Frustrating spins 1/2 and 7/2 on a triangle with a dangling site on each vertex

Sites 1, 3, 4, 5, 6 have spin s = 1/2; site 2 has spin s = 7/2. H = Σ J Sᵢ·Sⱼ over 6 bonds:
J = 1 on 1–2, 1–4, 2–3, 2–5, 3–6
J = x on 1–3
As x rises from 0, bound the first point x* at which the ground state's total spin changes.

Bounds are rounded outwards (lower ones down, upper ones up), and the intercepts and slopes of the states' lines are rounded up.

Write H = A + xB. For x ≤ 0, Lieb–Mattis applies to the sublattices {1,3,5} and {2,4,6}, of spins 3×1/2 = 3/2 and 7/2 + 2×1/2 = 9/2, so S = 3. Let E be the lowest energy with S = 3, and F that of the other 5 sectors. Certified diagonalization (<0.1 s) gives, at x = 0:
S | multiplets | energy ≥ | slope ⟨B⟩ ≤
1 | 1 | −6.251 | 0.251
2 | 5 | −6.805 | 0.239
3 | 10 | −7.222 | 0.240
4 | 10 | −3.872 | 0.247
5 | 5 | 0.456 | 0.251
6 | 1 | 5.749 | 0.251

Split B into solvable pieces:
  S₁·S₃ ≥ −(1/2)×(1/2 + 1) = −0.75
So B ≥ −0.75. By Weyl, F ≥ −6.805 − 0.75x while E's state at x = 0 gives E ≤ −7.221 + 0.24x, so x* ≥ 0.416/0.99 ≥ 0.420.

E and F are concave, so they lie above their chords and below their states' lines ⟨A⟩ + x⟨B⟩. The spin holds while one of E's lines is under F's chords, and has changed once one of F's lines is under E's chords.
x = 2: E ≥ −6.757 with line −7.199 + 0.222x, and F ≥ −6.347 (S = 2) with line −6.774 + 0.215x.
  [0, 2] is safe: at worst, where two of E's lines meet at 0.022/0.018, −6.927 < −6.526.

So S = 3 for every x up to 2, and x* is larger, if it exists. Classical spins start to cant near 3.50. Further diagonalization finds a ground state with S = 3 at x = 3, 5 and 10.